Certified correlations of the spin-(3/2, ½, ½) Heisenberg diamond chain

Each cell n ∈ ℤ has spins aₙ, bₙ and cₙ of lengths 3/2, ½ and ½ (ħ = 1), and

H = Σₙ [aₙ·bₙ + aₙ·cₙ + bₙ·aₙ₊₁ + cₙ·aₙ₊₁ + 0.5 bₙ·cₙ].

Bound the mean of O = aₙ·aₙ₊₁, averaged over n, in every ground state, and then other correlations.

Bounds are rounded outwards (lower ones down, upper ones up). Widths come from the printed bounds.

The spectrum of O runs from −3.75 to 2.25. A matrix-product state of bond dimension χ = 48 has energy at most U = −3.7369 per cell. A ground state of H is a trial state for H + tΣₙO, so if that operator's energy is at least L(t), then t⟨O⟩ ≥ L(t) − U.

For t = 0.25, that operator is the sum of the translates of

K = a₁·b₁ + a₁·c₁ + b₁·a₂ + c₁·a₂ + 0.5 b₁·c₁ + 0.25 a₁·a₂.

The lowest sectors of K begin at −2.5625 for total spin 0, −3.0625 for 1 and −3.3125 for 2. So ⟨O⟩ ≥ (−3.3125 + 3.7369)/0.25 ≥ 1.697.

Averaged over translations, any state's density matrix on the consecutive sites a₁, b₁, c₁, a₂, b₂, c₂, a₃, b₃, c₃ (written a₁…c₃) has equal marginals on its first and last six spins. Minimizing the energy over all such matrices, at round values of t picked with hindsight from the optimization below, gives:

t | L(t) | ⟨O⟩
−2 | −8.129 | ≤ 2.197
−1 | −5.918 | ≤ 2.182
−0.5 | −4.831 | ≤ 2.189
0.2 | −3.3709 | ≥ 1.830
0.5 | −3.092 | ≥ 1.289
1 | −3.678 | ≥ 0.058

With t optimized for each side, and shown rounded, the interval closes as follows. Each row rests on separate certificates, which are not printed. At infinite t, H drops out, which leaves a bound on O alone, such as an end of its spectrum. Widths are fractions of the operator's spectral range.

best cluster tried of each length, by L(0) | L(0) | best t (lower, upper) | ⟨O⟩ | width | time
a₁…a₂ | −3.87501 | 0.333, −∞ | 1.835 to 2.25 | 6.9% | 0.07 s
a₁…b₂ | −3.87501 | 0.333, −∞ | 1.835 to 2.25 | 6.9% | 0.1 s
a₁…c₂ | −3.87501 | 0.333, −∞ | 1.835 to 2.25 | 6.9% | 0.1 s
a₁…a₃ | −3.801 | 0.344, −1.54 | 1.854 to 2.208 | 5.9% | 0.3 s
a₁…b₃ | −3.790 | 0.341, −1.22 | 1.857 to 2.200 | 5.7% | 0.9 s
a₁…c₃ | −3.774 | 0.322, −0.79 | 1.865 to 2.180 | 5.3% | 3 s

Without any U, a₁…c₃ allows −3.001 to 2.25; with U = −2.87499 (χ = 1), −0.418 to 2.25; with U = −3.449 (χ = 2), 1.044 to 2.25; with U = −3.721 (χ = 4), 1.817 to 2.197.

The same method bounds other means. The last two columns, from the density matrix that gives L(0) and from the trial state, are uncertified.

operator | spectral range | proved on a₁…c₃ | width | at L(0) | trial state
aₙ·bₙ | 2 | −1.099 to −0.818 | 14% | −0.975 | −0.965
bₙ·cₙ | 1 | 0.238 to 0.25 | 1.2% | 0.250 | 0.250
cₙ·bₙ₊₁ | 1 | 0.171 to 0.242 | 7.1% | 0.218 | 0.202
aₙ·aₙ₊₁ | 6 | 1.865 to 2.180 | 5.3% | 2.055 | 1.953
aₙ·bₙ₊₁ | 2 | −0.799 to −0.437 | 18% | −0.639 | −0.536
cₙ·bₙ₊₂ | 1 | 0.071 to 0.242 | 17% | 0.218 | 0.143
aₙ·aₙ₊₂ | 6 | 1.382 to 2.180 | 13% | 2.055 | 1.574
aₙ·bₙ₊₂ | 2 | −1.099 to −0.202 | 45% | −0.975 | −0.439

These averages over n have consequences. The spins aₙ and bₙ are entangled for at least some n, as −0.818 < −0.75, the limit for separable states. The term 0.5 bₙ·cₙ has a positive mean energy, at least 0.119.